Which cubic operators a lower bound can do without

Example 1: nitric acid, in the valence orbitals of 6-31G

Nitric acid (HNO₃, SMILES O[N+](=O)[O-], with its heavy atoms numbered from the left). Its nuclei are fixed at these points, in Å:
O1 0.496 −1.133 0
N −0.032 0.154 0
O3 −1.216 0.216 0
O4 0.775 1.008 0
H −0.212 −1.8 0
We keep 24 electrons in 17 localized RHF/6-31G valence orbitals, freeze 8 core electrons and leave out everything beyond the span of the intrinsic atomic orbitals (built on a minimal ANO-RCC basis). Filled in Hartree–Fock: 1 = sp(O1), 2 = pz(O1), 3 = σ(O1–N), 4 = σ(O1–H), 5 = σ(N–O3), 6 = πz(N–O3), 7 = σ(N–O4), 8 = πz(N–O4), 9 = s(O3), 10 = p(O3), 11 = s(O4), 12 = p(O4). Empty: 13 = σ*(O1–N), 14 = σ*(O1–H), 15 = σ*(N–O3), 16 = πz*(O3–N–O4), 17 = σ*(N–O4).

H is the Hamiltonian in these orbitals, defined by its integrals rounded to doubles, and E₀ is its lowest singlet energy, in this finite basis and not the continuum. Energies are in millihartree, measured from the Hartree–Fock energy, rounded to −279.27483 hartree. Hartree–Fock means the solution that our iterations reach, which need not be the lowest. Bounds are proved, rounding errors included, and other numbers are only computed. The bounds are rounded outwards, and the windows between them come from the printed numbers. A solve can stop short of its optimum, usually by under 0.1 millihartree, so two solves of the same program can differ slightly.

A lower bound L comes from a semidefinite program that writes H − L as a sum of squares, plus terms that vanish at this electron number and spin. The P, Q and G conditions supply the squares O†O in which O is a sum of terms a_p a_q (P), of terms a†_p a†_q (Q), or of terms a†_p a_q and a constant (G). The T2′ condition supplies (C + u)†(C + u) + (C + v)(C + v)†, whose three-body parts cancel. Here C is a sum of cubic terms a†_p a_q a_r, and u and v are sums of single annihilators. We use the doublet part of T2′, in which C has spin ½ and is a sum of terms E_pq a_r, where E_pq = a†_p↑ a_q↑ + a†_p↓ a_q↓. The dual program minimizes the energy over one- and two-electron density matrices that give the vanishing terms a zero mean and no allowed square a negative one. No real state need have these relaxed density matrices. A square's mean is a quadratic form in its coefficients, so each condition says that this form's matrix has no negative eigenvalue. To write it, we normal-order the terms with respect to Hartree–Fock, and count distinct products of spin-orbital operators as orthonormal.

An upper bound comes from a trial state, for which we try two or more choices of orbitals and starting point, suggested by a rough solve with T2′, and keep the most promising. Apart from the bound, we compute the state's second-order perturbation correction, from a random sample of its terms if there are too many to sum.

A selected-CI trial state of about 1 million determinants in localized orbitals gives E₀ ≤ −238.3, and second-order perturbation theory would lower its energy by 0.03. P, Q and G give E₀ ≥ −284.5, so the window between the bounds is 46.2 wide.

The whole T2′ matrix has rows for 17³ = 4913 index triples pqr. It gives E₀ ≥ −241.0, a window of 2.7. We now shrink it. Each round tries removing each of several sets of triples, solves again, and keeps the removal that loses least per triple. We stop after 11 rounds, or sooner if we have lost 40% of the whole matrix's gain or have fewer than four candidates.

We sort the orbitals into classes: π = 6, 8 (filled π); Π = 16 (empty π); f = 1–5, 7, 9–12 (other filled); e = 13–15, 17 (other empty). A pattern such as e†πe stands for the terms a†_p a_q a_r with p in e, one of q and r in π and the other in e, and ∗ is any orbital.

Two measures of a set come from the present certificate, before any new solve. Its weight is its share of the squared coefficients of all the cubic terms. Its deletion cost is the mean that the squares would have at the relaxed density matrices, where they now vanish, if we just deleted those terms.

We consider the patterns with at most one ∗. A round's candidates are those that hold between 5% and 60% of the remaining triples, counting as one any that would remove the same triples. We measure them all, or a random 50 if there are more. If there are more than eight, we try the five with the lowest ratio of deletion cost to (triples removed)^1.5, and three others at random.

Round 1, with 4913 triples. We try 8 of the 19 candidates.
set | triples | weight | deletion cost
f†πf | 400 | 7.2% | 2.0
f†π∗ | 640 | 8.6% | 3.2
f†ff | 1000 | 18% | 6.1
f†f∗ | 2400 | 65% | 26.0
∗†πf | 680 | 10% | 29.6
∗†Πf | 340 | 10% | 6.5
∗†fe | 1360 | 39% | 20.8
∗†ee | 272 | 8.2% | 60.0
Losses (here and below, from the unrounded bounds), smallest first: f†πf 0.44, f†π∗ 1.1, f†ff 1.4, ∗†Πf 1.4, ∗†πf 2.6, ∗†ee 4.0, ∗†fe 6.5, f†f∗ 11.5.
We remove f†πf, which leaves E₀ ≥ −241.5, a window of 3.2.

Round 2, with 4513 triples. We try 8 of the 20 candidates.
set | triples | weight | deletion cost
π†f∗ | 480 | 6.2% | 7.0
f†π∗ | 240 | 1.9% | 1.5
f†ff | 1000 | 17% | 5.7
f†fe | 800 | 34% | 16.7
f†f∗ | 2000 | 63% | 26.5
e†π∗ | 256 | 0.2% | 2.1
e†fe | 320 | 5.7% | 4.7
∗†fe | 1360 | 40% | 21.5
Losses, smallest first: f†π∗ 0.70, e†π∗ 1.0, e†fe 1.0, f†ff 1.3, π†f∗ 1.7, f†fe 3.2, ∗†fe 7.0, f†f∗ 11.1.
We remove f†ff, which leaves E₀ ≥ −242.8, a window of 4.5.

Round 3, with 3513 triples. We try 8 of the 21 candidates.
set | triples | weight | deletion cost
π†ff | 200 | 0.2% | 0.16
π†f∗ | 480 | 3.3% | 3.7
Π†f∗ | 240 | 0.7% | 8.8
f†π∗ | 240 | 2.1% | 1.5
f†fe | 800 | 48% | 24.0
e†π∗ | 256 | 0.2% | 2.0
e†fe | 320 | 1.5% | 1.2
∗†πf | 280 | 1.4% | 9.2
Losses, smallest first: π†ff 0.13, e†fe 0.84, f†π∗ 1.0, e†π∗ 1.1, π†f∗ 1.6, Π†f∗ 2.0, ∗†πf 2.0, f†fe 7.3.
We remove π†ff, which leaves E₀ ≥ −242.9, a window of 4.6.

Round 4, with 3313 triples. We try 8 of the 20 candidates.
set | triples | weight | deletion cost
π†f∗ | 280 | 3.1% | 3.7
f†π∗ | 240 | 2.2% | 1.6
e†π∗ | 256 | 0.2% | 2.1
e†ff | 400 | 0.4% | 16.4
e†fe | 320 | 1.5% | 1.2
e†f∗ | 960 | 2.1% | 19.3
∗†fe | 1360 | 50% | 25.0
∗†ee | 272 | 12% | 66.7
Losses, smallest first: e†fe 0.83, e†π∗ 1.1, f†π∗ 1.3, π†f∗ 1.5, e†ff 3.2, e†f∗ 5.4, ∗†ee 8.5, ∗†fe 10.4.
We remove e†fe, which leaves E₀ ≥ −243.8, a window of 5.5.

Round 5, with 2993 triples. We try 8 of the 23 candidates.
set | triples | weight | deletion cost
π†fe | 160 | 0.7% | 0.00
f†πe | 160 | 0.7% | 0.80
f†π∗ | 240 | 2.4% | 1.5
f†Πf | 200 | 17% | 7.0
f†e∗ | 1200 | 50% | 94.6
e†πf | 160 | 0.0% | 1.0
e†π∗ | 256 | 0.2% | 1.8
e†ff | 400 | 0.4% | 12.9
Losses, smallest first: π†fe 0.14, e†πf 0.46, f†πe 0.47, e†π∗ 1.1, f†π∗ 1.4, f†Πf 1.8, e†ff 4.0, f†e∗ 18.2.
We remove π†fe, which leaves E₀ ≥ −243.9, a window of 5.6.

Round 6, with 2833 triples. We try 8 of the 20 candidates.
set | triples | weight | deletion cost
f†πe | 160 | 0.7% | 0.94
f†π∗ | 240 | 2.7% | 1.8
f†ee | 160 | 1.4% | 52.3
e†πf | 160 | 0.0% | 1.1
e†π∗ | 256 | 0.2% | 2.0
e†f∗ | 640 | 0.5% | 14.5
∗†πf | 280 | 1.4% | 7.9
∗†ff | 500 | 0.4% | 14.4
Losses, smallest first: e†πf 0.44, f†πe 0.50, e†π∗ 1.2, f†π∗ 1.6, ∗†πf 2.1, ∗†ff 4.5, e†f∗ 4.6, f†ee 9.2.
We remove e†πf, which leaves E₀ ≥ −244.3, a window of 6.0.

Round 7, with 2673 triples. We try 8 of the 18 candidates.
set | triples | weight | deletion cost
f†πe | 160 | 0.6% | 0.55
f†π∗ | 240 | 2.8% | 1.4
f†fe | 800 | 52% | 26.1
f†f∗ | 1000 | 65% | 31.8
e†ff | 400 | 0.3% | 12.4
e†f∗ | 480 | 0.4% | 12.6
∗†Πe | 136 | 5.0% | 46.3
∗†fe | 880 | 52% | 26.0
Losses, smallest first: f†πe 0.41, f†π∗ 1.5, e†ff 4.0, e†f∗ 4.2, ∗†Πe 8.0, f†fe 9.9, ∗†fe 10.0, f†f∗ 11.9.
We remove f†πe, which leaves E₀ ≥ −244.8, a window of 6.5.

Round 8, with 2513 triples. We try 8 of the 17 candidates.
set | triples | weight | deletion cost
f†Π∗ | 330 | 13% | 23.9
f†fe | 800 | 54% | 27.0
f†f∗ | 1000 | 65% | 31.6
e†Π∗ | 132 | 2.8% | 2.8
e†f∗ | 480 | 0.4% | 12.6
∗†ff | 500 | 0.4% | 13.7
∗†fe | 880 | 54% | 26.9
∗†ee | 272 | 15% | 65.5
Losses, smallest first: e†Π∗ 1.2, e†f∗ 4.2, ∗†ff 4.5, f†Π∗ 5.9, f†fe 10.4, ∗†fe 10.5, ∗†ee 11.4, f†f∗ 11.9.
We remove e†f∗, which leaves E₀ ≥ −248.9, a window of 10.6.

Round 9, with 2033 triples. We try 8 of the 17 candidates.
set | triples | weight | deletion cost
Π†f∗ | 240 | 1.0% | 3.7
Π†e∗ | 120 | 2.9% | 5.5
f†Πf | 200 | 8.2% | 3.3
f†fe | 800 | 57% | 29.0
f†f∗ | 1000 | 65% | 32.8
f†e∗ | 1040 | 59% | 98.1
∗†fe | 880 | 57% | 29.0
∗†ee | 272 | 15% | 67.4
Losses, smallest first: Π†e∗ 1.1, f†Πf 1.8, Π†f∗ 1.9, f†fe 14.1, ∗†fe 14.3, f†f∗ 15.3, ∗†ee 15.4, f†e∗ 29.0.
We remove Π†f∗, which leaves E₀ ≥ −250.8, a window of 12.5.

Round 10, with 1793 triples. We try 8 of the 14 candidates.
set | triples | weight | deletion cost
f†Πf | 200 | 7.9% | 2.8
f†Π∗ | 330 | 9.9% | 18.3
f†fe | 800 | 61% | 27.5
f†f∗ | 1000 | 69% | 31.1
f†e∗ | 1040 | 63% | 92.3
e†π∗ | 96 | 0.3% | 0.53
∗†Πf | 240 | 12% | 8.0
∗†Πe | 136 | 3.5% | 39.1
Losses, smallest first: e†π∗ 0.66, f†Πf 1.8, ∗†Πf 4.0, f†Π∗ 7.0, ∗†Πe 9.7, f†fe 14.2, f†f∗ 15.4, f†e∗ 29.1.
We remove e†π∗, which leaves E₀ ≥ −251.5, a window of 13.2.

Round 11, with 1697 triples. We try 8 of the 11 candidates.
set | triples | weight | deletion cost
π†f∗ | 120 | 4.6% | 6.1
f†Πf | 200 | 8.1% | 2.9
f†Π∗ | 330 | 10% | 18.4
f†fe | 800 | 61% | 27.1
f†f∗ | 1000 | 69% | 30.6
f†ee | 160 | 1.5% | 52.4
∗†Πf | 240 | 12% | 7.7
∗†ee | 272 | 12% | 62.1
Losses, smallest first: f†Πf 1.8, π†f∗ 2.7, ∗†Πf 4.0, f†Π∗ 7.4, f†ee 13.7, f†fe 14.0, f†f∗ 15.2, ∗†ee 16.4.
We remove f†Πf, which leaves E₀ ≥ −253.3, a window of 15.0.

Of the 43.5 that the whole matrix gains over P, Q and G, 92% of the triples keep 99%, 51% of the triples keep 91% and 30% of the triples keep 72%.

Example 2: hydroxylamine with the three bonds at N each 32° out of plane, in 6-31G

The definitions and methods carry over from above, with every symbol now referring to this example.

Hydroxylamine (H₃NO, SMILES NO), with the three bonds at N each 32° out of plane. Its nuclei are fixed at these points, in Å:
N −0.562 0.453 0
O 0.581 −0.408 0
H3 −1.03 −0.048 0.754
H4 −1.03 −0.048 −0.754
H5 1.343 0.187 0
We keep 14 electrons in 22 localized RHF/6-31G orbitals, and freeze 4 core electrons. Filled in Hartree–Fock: 1 = sp(N), 2 = σ(N–O), 3 = σ(N–H3), 4 = σ(N–H4), 5 = sp(O), 6 = pz(O), 7 = σ(O–H5). Empty: 8 = σ*(N–O), 9 = σ*(N–H3), 10 = σ*(N–H4), 11 = σ*(O–H5). Outer (empty, and beyond the valence shells): 12–15 = s, px, py, pz on N; 16–19 = s, px, py, pz on O; 20 = s on H3; 21 = s on H4; 22 = s on H5.

Energies are in millihartree, measured from the Hartree–Fock energy, rounded to −130.90677 hartree.

A selected-CI trial state of about 500,000 determinants in localized orbitals gives E₀ ≤ −256.2, and second-order perturbation theory would lower its energy by 1.2. P, Q and G give E₀ ≥ −312.2, so the window between the bounds is 56.0 wide.

The whole T2′ matrix has rows for 22³ = 10648 index triples pqr. It gives E₀ ≥ −258.9, a window of 2.7. We now shrink it.

We sort the orbitals into classes: f = 1–7 (filled); e = 8–11 (empty valence); o = 12–22 (outer). A pattern such as o†fo stands for the terms a†_p a_q a_r with p in o, one of q and r in f and the other in o.

We consider the patterns with a class for every index.

Round 1, with 10648 triples. We try 8 of the 9 candidates.
set | triples | weight | deletion cost
f†fo | 1078 | 2.6% | 1.6
f†eo | 616 | 0.7% | 25.7
f†oo | 847 | 0.4% | 13.3
o†ff | 539 | 1.5% | 53.9
o†fe | 616 | 2.8% | 2.0
o†fo | 1694 | 23% | 5.6
o†eo | 968 | 18% | 2.7
o†oo | 1331 | 3.3% | 0.42
Losses (here and below, from the unrounded bounds), smallest first: o†oo 0.17, f†fo 0.38, o†eo 0.54, f†oo 1.0, o†fo 1.1, o†fe 1.4, f†eo 2.3, o†ff 3.7.
We remove o†oo, which leaves E₀ ≥ −259.1, a window of 2.9.

Round 2, with 9317 triples. We try 8 of the 9 candidates.
set | triples | weight | deletion cost
f†fo | 1078 | 1.5% | 1.2
f†oo | 847 | 0.3% | 12.0
e†fo | 616 | 5.8% | 3.1
e†oo | 484 | 0.4% | 0.55
o†ff | 539 | 1.5% | 53.1
o†fe | 616 | 2.8% | 2.3
o†fo | 1694 | 27% | 7.0
o†eo | 968 | 18% | 3.1
Losses, smallest first: e†oo 0.16, e†fo 0.35, f†fo 0.36, o†eo 0.55, f†oo 1.1, o†fe 1.7, o†fo 2.1, o†ff 4.5.
We remove e†oo, which leaves E₀ ≥ −259.3, a window of 3.1.

Round 3, with 8833 triples.
set | triples | weight | deletion cost
f†fo | 1078 | 1.3% | 1.1
f†eo | 616 | 0.6% | 21.1
f†oo | 847 | 0.3% | 9.5
e†fo | 616 | 5.7% | 2.6
o†ff | 539 | 1.5% | 55.0
o†fe | 616 | 3.3% | 2.6
o†fo | 1694 | 29% | 7.2
o†eo | 968 | 16% | 2.9
Losses, smallest first: f†fo 0.32, e†fo 0.34, o†eo 0.50, f†oo 0.98, f†eo 2.2, o†fo 2.2, o†fe 2.5, o†ff 5.0.
We remove f†fo, which leaves E₀ ≥ −259.6, a window of 3.4.

Round 4, with 7755 triples.
set | triples | weight | deletion cost
f†fe | 392 | 10% | 7.9
f†eo | 616 | 0.5% | 18.0
f†oo | 847 | 0.2% | 6.3
e†fo | 616 | 5.5% | 1.9
o†ff | 539 | 1.5% | 55.2
o†fe | 616 | 3.2% | 2.4
o†fo | 1694 | 35% | 9.4
o†eo | 968 | 13% | 2.4
Losses, smallest first: e†fo 0.43, o†eo 0.59, f†oo 1.3, f†fe 1.8, f†eo 2.8, o†fe 2.9, o†fo 3.7, o†ff 6.7.
We remove o†eo, which leaves E₀ ≥ −260.2, a window of 4.0.

Round 5, with 6787 triples. We try 8 of the 9 candidates.
set | triples | weight | deletion cost
f†ff | 343 | 20% | 14.9
f†eo | 616 | 0.3% | 12.2
f†oo | 847 | 0.1% | 4.6
e†fo | 616 | 8.2% | 3.1
e†eo | 352 | 0.7% | 0.31
o†ff | 539 | 1.4% | 58.4
o†fe | 616 | 3.5% | 2.4
o†fo | 1694 | 47% | 12.5
Losses, smallest first: e†eo 0.44, e†fo 0.98, f†oo 1.3, f†eo 2.9, o†fe 3.3, f†ff 4.1, o†fo 5.3, o†ff 8.3.
We remove e†eo, which leaves E₀ ≥ −260.6, a window of 4.4.

Round 6, with 6435 triples.
set | triples | weight | deletion cost
f†ff | 343 | 20% | 15.5
f†fe | 392 | 3.0% | 2.6
f†eo | 616 | 0.2% | 10.6
f†oo | 847 | 0.1% | 4.5
e†fo | 616 | 8.4% | 3.3
o†ff | 539 | 1.4% | 59.0
o†fe | 616 | 3.9% | 2.7
o†fo | 1694 | 47% | 13.0
Losses, smallest first: e†fo 1.0, f†oo 1.3, f†fe 1.7, f†eo 2.8, o†fe 3.4, f†ff 4.4, o†fo 5.4, o†ff 9.1.
We remove f†oo, which leaves E₀ ≥ −261.9, a window of 5.7.

Round 7, with 5588 triples.
set | triples | weight | deletion cost
f†ff | 343 | 17% | 15.8
f†fe | 392 | 3.0% | 2.7
f†eo | 616 | 0.2% | 8.0
e†fo | 616 | 8.8% | 3.8
o†ff | 539 | 1.2% | 58.8
o†fe | 616 | 3.8% | 3.3
o†fo | 1694 | 52% | 15.6
Losses, smallest first: e†fo 1.4, f†fe 2.0, f†eo 2.6, o†fe 3.8, f†ff 4.7, o†fo 7.7, o†ff 11.8.
We remove e†fo, which leaves E₀ ≥ −263.3, a window of 7.1.

Round 8, with 4972 triples.
set | triples | weight | deletion cost
f†ff | 343 | 16% | 13.0
f†fe | 392 | 3.5% | 2.8
f†eo | 616 | 0.2% | 9.2
o†ff | 539 | 1.2% | 57.7
o†fe | 616 | 4.6% | 3.2
o†fo | 1694 | 61% | 18.2
Losses, smallest first: f†fe 2.6, f†eo 4.1, o†fe 4.2, f†ff 4.9, o†fo 10.3, o†ff 13.2.
We remove o†fo, which leaves E₀ ≥ −273.6, a window of 17.4.

Round 9, with 3278 triples.
set | triples | weight | deletion cost
f†ff | 343 | 37% | 10.1
f†fe | 392 | 14% | 3.5
f†eo | 616 | 0.5% | 6.5
e†ff | 196 | 5.0% | 60.6
e†fe | 224 | 15% | 5.0
o†ff | 539 | 4.7% | 56.4
o†fe | 616 | 15% | 4.0
o†ee | 176 | 5.9% | 0.67
Losses, smallest first: o†ee 0.83, f†fe 2.8, e†fe 3.1, f†eo 3.8, o†fe 4.8, f†ff 6.6, e†ff 15.0, o†ff 17.3.
We remove o†ee, which leaves E₀ ≥ −274.4, a window of 18.2.

Round 10, with 3102 triples.
set | triples | weight | deletion cost
f†ff | 343 | 41% | 9.5
f†fe | 392 | 13% | 2.9
f†eo | 616 | 0.6% | 6.2
e†ff | 196 | 5.7% | 57.7
e†fe | 224 | 15% | 4.2
o†ff | 539 | 5.3% | 53.6
o†fe | 616 | 15% | 3.4
Losses, smallest first: f†fe 2.5, e†fe 2.7, f†eo 3.7, o†fe 4.4, f†ff 6.6, e†ff 15.0, o†ff 18.0.
We remove f†eo, which leaves E₀ ≥ −278.2, a window of 22.0.

Round 11, with 2486 triples.
set | triples | weight | deletion cost
f†ff | 343 | 42% | 12.2
f†fe | 392 | 22% | 3.4
e†ff | 196 | 4.5% | 66.6
e†fe | 224 | 13% | 5.9
o†ff | 539 | 3.7% | 55.4
o†fe | 616 | 13% | 4.1
Losses, smallest first: e†fe 2.7, f†fe 3.0, o†fe 4.9, f†ff 6.3, e†ff 18.9, o†ff 21.5.
We remove f†fe, which leaves E₀ ≥ −281.1, a window of 24.9.

Of the 53.3 that the whole matrix gains over P, Q and G, 64% of the triples keep 98%, 47% of the triples keep 92% and 20% of the triples keep 58%.

Example 3: hydroxylamine with its N–O–H5 angle at 75°, in 6-31G*

The definitions and methods carry over from above, with every symbol now referring to this example.

Hydroxylamine (H₃NO, SMILES NO), with its N–O–H5 angle set to 75°. Its nuclei are fixed at these points, in Å:
N −0.66 0.122 0
O 0.75 −0.122 0
H3 −1.023 −0.361 0.821
H4 −1.023 −0.361 −0.821
H5 0.663 0.841 0
We keep 14 electrons in 32 localized RHF/6-31G* orbitals, and freeze 4 core electrons. Filled in Hartree–Fock: 1 = sp(N), 2 = σ(N–O), 3 = σ(N–H3), 4 = σ(N–H4), 5 = sp(O), 6 = pz(O), 7 = σ(O–H5). Empty: 8 = σ*(N–O), 9 = σ*(N–H3), 10 = σ*(N–H4), 11 = σ*(O–H5). Outer (empty, and beyond the valence shells): 12–20 = s, px, py, pz, dxy, dyz, dz², dxz, dx²−y² on N; 21–29 = s, px, py, pz, dxy, dyz, dz², dxz, dx²−y² on O; 30 = s on H3; 31 = s on H4; 32 = s on H5.

Energies are in millihartree, measured from the Hartree–Fock energy, rounded to −130.94291 hartree.

A selected-CI trial state of about 1 million determinants in localized orbitals gives E₀ ≤ −368.3, and second-order perturbation theory would lower its energy by 6.5. P, Q and G give E₀ ≥ −475.0, so the window between the bounds is 106.7 wide.

The whole T2′ matrix has rows for 32³ = 32768 index triples pqr. It gives E₀ ≥ −377.0, a window of 8.7. We now shrink it.

We sort the orbitals into classes: f = 1–7 (filled); e = 8–11 (empty valence); o = 12–32 (outer). A pattern such as o†fo stands for the terms a†_p a_q a_r with p in o, one of q and r in f and the other in o.

We consider the patterns with a class for every index.

Round 1, with 32768 triples.
set | triples | weight | deletion cost
f†fo | 2058 | 3.4% | 4.2
f†oo | 3087 | 0.5% | 28.9
e†oo | 1764 | 0.5% | 0.35
o†fo | 6174 | 28% | 10.0
o†eo | 3528 | 18% | 3.2
o†oo | 9261 | 10% | 1.7
Losses (here and below, from the unrounded bounds), smallest first: e†oo 0.30, o†oo 0.70, f†fo 1.1, o†eo 1.2, f†oo 3.3, o†fo 3.4.
We remove o†oo, which leaves E₀ ≥ −377.7, a window of 9.4.

Round 2, with 23507 triples.
set | triples | weight | deletion cost
f†fo | 2058 | 1.1% | 1.0
f†eo | 1176 | 0.6% | 30.7
f†oo | 3087 | 0.4% | 20.8
e†fo | 1176 | 7.7% | 3.9
e†oo | 1764 | 0.4% | 0.22
o†fe | 1176 | 3.3% | 3.4
o†fo | 6174 | 40% | 12.4
o†eo | 3528 | 17% | 3.1
Losses, smallest first: e†oo 0.33, f†fo 0.96, e†fo 1.1, o†eo 1.1, f†oo 3.5, f†eo 5.0, o†fe 5.1, o†fo 7.9.
We remove e†oo, which leaves E₀ ≥ −378.0, a window of 9.7.

Round 3, with 21743 triples.
set | triples | weight | deletion cost
f†fo | 2058 | 1.0% | 1.4
f†eo | 1176 | 0.5% | 28.7
f†oo | 3087 | 0.3% | 18.6
e†fo | 1176 | 7.7% | 4.3
o†fe | 1176 | 3.8% | 4.5
o†fo | 6174 | 41% | 13.1
o†eo | 3528 | 15% | 3.3
Losses, smallest first: f†fo 0.83, o†eo 1.1, e†fo 1.2, f†oo 3.2, f†eo 4.7, o†fe 6.8, o†fo 8.1.
We remove o†eo, which leaves E₀ ≥ −379.1, a window of 10.8.

Round 4, with 18215 triples.
set | triples | weight | deletion cost
f†fo | 2058 | 0.8% | 1.2
f†eo | 1176 | 0.3% | 17.9
f†oo | 3087 | 0.2% | 12.5
e†fo | 1176 | 11% | 5.9
o†ff | 1029 | 2.1% | 119
o†fe | 1176 | 4.3% | 4.4
o†fo | 6174 | 54% | 16.6
Losses, smallest first: f†fo 0.97, e†fo 2.1, f†oo 3.3, f†eo 4.9, o†fe 7.2, o†fo 8.8, o†ff 22.4.
We remove f†fo, which leaves E₀ ≥ −380.1, a window of 11.8.

Round 5, with 16157 triples.
set | triples | weight | deletion cost
f†eo | 1176 | 0.3% | 18.3
f†oo | 3087 | 0.2% | 12.7
e†fo | 1176 | 11% | 5.6
o†ff | 1029 | 1.8% | 111
o†fe | 1176 | 4.0% | 4.0
o†fo | 6174 | 56% | 17.7
Losses, smallest first: e†fo 2.3, f†oo 4.2, f†eo 6.2, o†fe 7.9, o†fo 11.7, o†ff 25.7.
We remove f†oo, which leaves E₀ ≥ −384.3, a window of 16.0.

Round 6, with 13070 triples.
set | triples | weight | deletion cost
f†eo | 1176 | 0.2% | 10.6
e†fo | 1176 | 12% | 7.2
e†eo | 672 | 0.3% | 0.36
o†ff | 1029 | 1.7% | 116
o†fe | 1176 | 4.2% | 5.3
o†fo | 6174 | 59% | 21.1
Losses, smallest first: e†eo 0.65, e†fo 3.2, f†eo 4.8, o†fe 8.7, o†fo 15.8, o†ff 35.8.
We remove e†eo, which leaves E₀ ≥ −385.0, a window of 16.7.

Round 7, with 12398 triples.
set | triples | weight | deletion cost
f†eo | 1176 | 0.1% | 9.7
e†fo | 1176 | 11% | 6.6
o†ff | 1029 | 1.6% | 115
o†fe | 1176 | 4.4% | 5.1
o†fo | 6174 | 59% | 20.7
Losses, smallest first: e†fo 3.1, f†eo 4.7, o†fe 8.6, o†fo 16.1, o†ff 36.7.
We remove o†fo, which leaves E₀ ≥ −401.0, a window of 32.7.

Round 8, with 6224 triples.
set | triples | weight | deletion cost
f†ff | 343 | 19% | 10.6
f†fe | 392 | 6.9% | 3.1
f†eo | 1176 | 0.3% | 6.6
e†fo | 1176 | 40% | 8.5
o†ff | 1029 | 6.1% | 120
o†fe | 1176 | 9.5% | 4.0
o†ee | 336 | 3.6% | 0.59
Losses, smallest first: o†ee 0.87, f†fe 3.6, f†eo 3.7, e†fo 5.8, o†fe 11.4, f†ff 14.8, o†ff 48.9.
We remove o†ee, which leaves E₀ ≥ −401.9, a window of 33.6.

Round 9, with 5888 triples.
set | triples | weight | deletion cost
f†ff | 343 | 21% | 10.5
f†fe | 392 | 6.8% | 2.7
f†eo | 1176 | 0.4% | 6.4
e†fo | 1176 | 41% | 8.7
o†ff | 1029 | 6.4% | 116
o†fe | 1176 | 9.9% | 3.7
Losses, smallest first: f†fe 3.3, f†eo 3.7, e†fo 6.0, o†fe 10.9, f†ff 14.8, o†ff 49.1.
We remove f†eo, which leaves E₀ ≥ −405.6, a window of 37.3.

Round 10, with 4712 triples.
set | triples | weight | deletion cost
f†ff | 343 | 20% | 11.6
f†fe | 392 | 8.6% | 3.2
e†fo | 1176 | 38% | 8.0
o†ff | 1029 | 5.6% | 117
o†fe | 1176 | 11% | 5.0
Losses, smallest first: f†fe 4.6, e†fo 8.3, o†fe 12.0, f†ff 14.8, o†ff 53.8.
We remove e†fo, which leaves E₀ ≥ −413.8, a window of 45.5.

Round 11, with 3536 triples.
set | triples | weight | deletion cost
f†ff | 343 | 35% | 13.9
f†fe | 392 | 25% | 3.3
e†ff | 196 | 5.7% | 85.6
e†fe | 224 | 11% | 5.0
o†ff | 1029 | 7.6% | 115
o†fe | 1176 | 15% | 4.9
Losses, smallest first: e†fe 3.8, f†fe 4.8, o†fe 11.5, f†ff 12.1, e†ff 40.7, o†ff 52.5.
We remove o†fe, which leaves E₀ ≥ −425.3, a window of 57.0.

Of the 98.0 that the whole matrix gains over P, Q and G, 56% of the triples keep 98%, 38% of the triples keep 92% and 7.2% of the triples keep 51%.

Example 4: nitrosomethane with its C–N–O angle at 180°, in the valence orbitals of 6-31G

The definitions and methods carry over from above, with every symbol now referring to this example.

Nitrosomethane (CH₃NO, SMILES CN=O), with its C–N–O angle set to 180°. Its nuclei are fixed at these points, in Å:
C −0.365 1.204 0
N 0.059 −0.171 0
O 0.415 −1.327 0
H4 −1.002 1.334 −0.876
H5 −1.002 1.334 0.876
H6 0.459 1.924 0
We keep 18 electrons in 15 localized RHF/6-31G valence orbitals, freeze 6 core electrons and leave out everything beyond the span of the intrinsic atomic orbitals (built on a minimal ANO-RCC basis). Filled in Hartree–Fock: 1 = σ(C–N), 2 = σ(C–H4), 3 = σ(C–H5), 4 = σ(C–H6), 5 = p(N), 6 = σ(N–O), 7 = πz(N–O), 8 = s(O), 9 = p(O). Empty: 10 = σ*(C–N), 11 = σ*(C–H4), 12 = σ*(C–H5), 13 = σ*(C–H6), 14 = σ*(N–O), 15 = πz*(N–O).

Energies are in millihartree, measured from the Hartree–Fock energy, rounded to −168.63765 hartree.

A selected-CI trial state of about 1 million determinants in localized orbitals gives E₀ ≤ −188.8, and second-order perturbation theory would lower its energy by 0.01. P, Q and G give E₀ ≥ −246.4, so the window between the bounds is 57.6 wide.

The whole T2′ matrix has rows for 15³ = 3375 index triples pqr. It gives E₀ ≥ −191.0, a window of 2.2. We now shrink it.

The sets are built from these groups of orbitals. A group's change in occupation is the sum of |occupation − Hartree–Fock occupation| over its orbitals.
group | orbitals | change in occupation in the trial state
σ(C–N) | 1, 10 | 0.047
C–H bonds | 2–4, 11–13 | 0.144
p(N) | 5 | 0.056
σ(N–O) | 6, 14 | 0.059
πz(N–O) | 7, 15 | 0.264
s(O) | 8 | 0.006
p(O) | 9 | 0.032

We consider the sets of triples with at least k indices in a union of up to k groups, for k = 1, 2 or 3.

Round 1, with 3375 triples. We try 8 of the 48 candidates.
set | triples | weight | deletion cost
(a) at least one index in σ(C–N) | 1178 | 36% | 33.2
(b) at least one index in p(N) | 631 | 11% | 11.9
(c) at least one index in s(O) | 631 | 18% | 6.5
(d) at least one index in p(O) | 631 | 12% | 7.1
(e) at least two indices in σ(C–N) ∪ C–H bonds | 1856 | 48% | 81.2
(f) at least two indices in σ(N–O) ∪ πz(N–O) | 592 | 28% | 70.5
(g) all three indices in C–H bonds ∪ σ(N–O) ∪ p(O) | 729 | 26% | 69.4
(h) all three indices in C–H bonds ∪ s(O) ∪ p(O) | 512 | 19% | 53.5
Losses (here and below, from the unrounded bounds), smallest first: (d) 4.3, (c) 5.0, (b) 9.8, (h) 15.4, (f) 18.5, (g) 21.1, (a) 33.0, (e) 41.6.
We remove (d), which leaves E₀ ≥ −195.2, a window of 6.4.

Round 2, with 2744 triples. We try 8 of the 38 candidates.
set | triples | weight | deletion cost
(a) at least one index in σ(C–N) | 1016 | 40% | 33.5
(b) at least one index in p(N) | 547 | 16% | 18.4
(c) at least one index in σ(N–O) | 1016 | 28% | 38.4
(d) at least one index in s(O) | 547 | 7.6% | 3.4
(e) all three indices in C–H bonds ∪ σ(N–O) | 512 | 26% | 61.1
(f) all three indices in C–H bonds ∪ πz(N–O) | 512 | 27% | 68.8
(g) at least two indices in C–H bonds ∪ s(O) | 1372 | 62% | 60.7
(h) all three indices in σ(C–N) ∪ C–H bonds ∪ σ(N–O) | 1000 | 57% | 85.4
Losses, smallest first: (d) 5.5, (b) 13.5, (c) 20.3, (f) 20.8, (e) 21.3, (g) 32.4, (a) 33.0, (h) 37.6.
We remove (d), which leaves E₀ ≥ −200.7, a window of 11.9.

Round 3, with 2197 triples. We try 8 of the 30 candidates.
set | triples | weight | deletion cost
(a) at least one index in σ(C–N) | 866 | 43% | 30.2
(b) at least one index in p(N) | 469 | 15% | 14.1
(c) at least one index in σ(N–O) | 866 | 30% | 27.4
(d) at least one index in πz(N–O) | 866 | 21% | 37.5
(e) at least two indices in σ(C–N) ∪ πz(N–O) | 496 | 21% | 50.5
(f) at least two indices in C–H bonds ∪ p(N) | 1225 | 70% | 67.8
(g) at least two indices in p(N) ∪ πz(N–O) | 297 | 9.5% | 28.5
(h) all three indices in C–H bonds ∪ σ(N–O) ∪ πz(N–O) | 1000 | 45% | 85.1
Losses, smallest first: (g) 10.1, (b) 11.4, (c) 16.6, (d) 17.6, (e) 19.2, (h) 27.8, (a) 29.4, (f) 37.0.
We remove (c), which leaves E₀ ≥ −217.4, a window of 28.6.

Of the 55.4 that the whole matrix gains over P, Q and G, 81% of the triples keep 92% and 39% of the triples keep 52%.